Uncertainty principles compared for a quartic potential with a 1/r⁴ core in three dimensions

(a) A particle in three dimensions has H = −∇² + V with V = 2r⁴ + 1/(4r⁴) (ħ²/2m = 1). E₀ is its lowest energy with angular momentum ℓ = 1. Find which inequalities for the kinetic energy T bound E₀, and how well.
(b) As in (a), with V = 2r⁴ + 1/(2r⁴).
(c) As in (a), with V = 2r⁴ + 9/r⁴.

Bounds are rounded outwards (lower ones down, upper ones up). Gaps and percentages come from the rounded numbers as printed.

(a) Writing ψ = rYf(r), with Y a spherical harmonic, makes f a radial function in 5 dimensions, with ∇²f = f″ + 4f′/r and weight r⁴.

The radial field r^q has divergence (q + 4)r^(q − 1), so Cauchy–Schwarz gives 4T⟨r^(2q)⟩ ≥ (q + 4)²⟨r^(q − 1)⟩². The power means ⟨r^k⟩^(1/k) grow with k.

Hardy, q = −1. T ≥ (9/4)⟨1/r²⟩, so H ≥ U = 2r⁴ + 9/(4r²) + 1/(4r⁴), and
  r⁴(U − 13/3) = 2r⁸ − 13r⁴/3 + 9r²/4 + 1/4 = (r² − 7/8)²(2r⁴ + 7r²/2 + 25/96) + 5r²/192 + 311/6144 ≥ 0
gives E₀ ≥ 13/3 > 4.33.

Coulomb, q = 0. With s = 1/⟨1/r⟩, T ≥ 4/s², while ⟨r⁴⟩ ≥ s⁴ and ⟨1/r⁴⟩ ≥ 1/s⁴. So ⟨H⟩ ≥ F = 2s⁴ + 4/s² + 1/(4s⁴), and
  s⁴(F − 49/8) = 2s⁸ − 49s⁴/8 + 4s² + 1/4 = s²(s² − 21/20)²(2s² + 21/5) + (49/100)(s² − 2/3)² + 137s²/6000 + 29/900 ≥ 0
gives E₀ ≥ 49/8 > 6.12.

Heisenberg, q = 1. With s = √⟨r²⟩, T ≥ 25/(4s²), while ⟨r⁴⟩ ≥ s⁴ and ⟨1/r⁴⟩ ≥ 1/s⁴. So ⟨H⟩ ≥ F = 2s⁴ + 25/(4s²) + 1/(4s⁴), and
  s⁴(F − 41/5) = 2s⁸ − 41s⁴/5 + 25s²/4 + 1/4 = s²(s² − 6/5)²(2s² + 24/5) + (11/25)(s² − 331/440)² + 439/440000 ≥ 0
gives E₀ ≥ 41/5 = 8.2.

Upper bound. The mean energy of any trial state is at least E₀. Take f = φ = r e^(−3r²/2), so that f′/φ = 1/r − 3r. Averaging over the normalized φ², ⟨rⁿ⁺²⟩/⟨rⁿ⟩ = (n + 7)/6, so ⟨1/r⁴⟩ = 12/5, ⟨1/r²⟩ = 6/5, ⟨r²⟩ = 7/6 and ⟨r⁴⟩ = 7/4. Then
  kinetic = ⟨9r² − 6 + 1/r²⟩ = 21/2 − 6 + 6/5 = 57/10
  potential = ⟨2r⁴ + 1/(4r⁴)⟩ = 7/2 + 3/5 = 41/10
and E₀ ≤ 57/10 + 41/10 = 49/5 = 9.8.

So 8.20 ≤ E₀ ≤ 9.80, a gap of 19% of the height above the bottom of the well (8.36). Numerically (uncertified) E₀ ≈ 9.776. On the same scale the lower bounds 4.33, 6.12 and 8.20 miss it by 65%, 44% and 19%, and the upper by 0.29%.

(b) Hardy, q = −1. T ≥ (9/4)⟨1/r²⟩, so H ≥ U = 2r⁴ + 9/(4r²) + 1/(2r⁴), and
  r⁴(U − 37/8) = 2r⁸ − 37r⁴/8 + 9r²/4 + 1/2 = r²(r² − 11/12)²(2r² + 11/3) + (5/12)(r² − 1)² + r²/432 + 1/12 ≥ 0
gives E₀ ≥ 37/8 > 4.62.

Coulomb, q = 0. With s = 1/⟨1/r⟩, T ≥ 4/s², while ⟨r⁴⟩ ≥ s⁴ and ⟨1/r⁴⟩ ≥ 1/s⁴. So ⟨H⟩ ≥ F = 2s⁴ + 4/s² + 1/(2s⁴), and
  s⁴(F − 51/8) = 2s⁸ − 51s⁴/8 + 4s² + 1/2 = s²(s² − 13/12)²(2s² + 13/3) + (2/3)(s² − 5/6)² + 11s²/432 + 1/27 ≥ 0
gives E₀ ≥ 51/8 > 6.37.

Heisenberg, q = 1. With s = √⟨r²⟩, T ≥ 25/(4s²), while ⟨r⁴⟩ ≥ s⁴ and ⟨1/r⁴⟩ ≥ 1/s⁴. So ⟨H⟩ ≥ F = 2s⁴ + 25/(4s²) + 1/(2s⁴), and
  s⁴(F − 25/3) = 2s⁸ − 25s⁴/3 + 25s²/4 + 1/2 = (s² − 6/5)²(2s⁴ + 24s²/5 + 23/75) + 37s²/500 + 73/1250 ≥ 0
gives E₀ ≥ 25/3 > 8.33.

Upper bound. Take f = φ = r^(5/4) e^(−3r²/2), so that f′/φ = 5/(4r) − 3r. Averaging over the normalized φ², ⟨rⁿ⁺²⟩/⟨rⁿ⟩ = (2n + 15)/12, so ⟨1/r⁴⟩ = 144/77, ⟨1/r²⟩ = 12/11, ⟨r²⟩ = 5/4 and ⟨r⁴⟩ = 95/48. Then
  kinetic = ⟨9r² − 15/2 + 25/(16r²)⟩ = 45/4 − 15/2 + 75/44 = 60/11
  potential = ⟨2r⁴ + 1/(2r⁴)⟩ = 95/24 + 72/77 = 9043/1848
and E₀ ≤ 60/11 + 9043/1848 = 19123/1848 < 10.35.

So 8.33 ≤ E₀ ≤ 10.35, a gap of 24% of the height above the bottom of the well (8.32). Numerically (uncertified) E₀ ≈ 10.319. On the same scale the lower bounds 4.62, 6.37 and 8.33 miss it by 68%, 47% and 24%, and the upper by 0.37%.

(c) Hardy, q = −1. T ≥ (9/4)⟨1/r²⟩, so H ≥ U = 2r⁴ + 9/(4r²) + 9/r⁴, and
  r⁴(U − 399/40) = 2r⁸ − 399r⁴/40 + 9r²/4 + 9 = (r² − 3/2)²(2r⁴ + 6r² + 3/2) + (81/40)(r² − 5/3)² ≥ 0
gives E₀ ≥ 399/40 > 9.97.

Coulomb, q = 0. With s = 1/⟨1/r⟩, T ≥ 4/s², while ⟨r⁴⟩ ≥ s⁴ and ⟨1/r⁴⟩ ≥ 1/s⁴. So ⟨H⟩ ≥ F = 2s⁴ + 4/s² + 9/s⁴, and
  s⁴(F − 11) = 2s⁸ − 11s⁴ + 4s² + 9 = (s² − 8/5)²(2s⁴ + 32s²/5 + 2007/775) + (1372/775)(s² − 81/70)² ≥ 0
gives E₀ ≥ 11.

Heisenberg, q = 1. With s = √⟨r²⟩, T ≥ 25/(4s²), while ⟨r⁴⟩ ≥ s⁴ and ⟨1/r⁴⟩ ≥ 1/s⁴. So ⟨H⟩ ≥ F = 2s⁴ + 25/(4s²) + 9/s⁴, and
  s⁴(F − 2597/208) = 2s⁸ − 2597s⁴/208 + 25s²/4 + 9 = (s² − 13/8)²(2s⁴ + 13s²/2 + 1397/416) + 271/2048 ≥ 0
gives E₀ ≥ 2597/208 > 12.48.

Upper bound. Take f = φ = r^(9/2) e^(−2r²), so that f′/φ = 9/(2r) − 4r. Averaging over the normalized φ², ⟨rⁿ⁺²⟩/⟨rⁿ⟩ = (n + 14)/8, so ⟨1/r⁴⟩ = 8/15, ⟨1/r²⟩ = 2/3, ⟨r²⟩ = 7/4 and ⟨r⁴⟩ = 7/2. Then
  kinetic = ⟨16r² − 36 + 81/(4r²)⟩ = 28 − 36 + 27/2 = 11/2
  potential = ⟨2r⁴ + 9/r⁴⟩ = 7 + 24/5 = 59/5
and E₀ ≤ 11/2 + 59/5 = 173/10 = 17.3.

So 12.48 ≤ E₀ ≤ 17.30, a gap of 55% of the height above the bottom of the well (8.79). Numerically (uncertified) E₀ ≈ 17.278. On the same scale the lower bounds 9.97, 11.00 and 12.48 miss it by 83%, 71% and 55%, and the upper by 0.25%.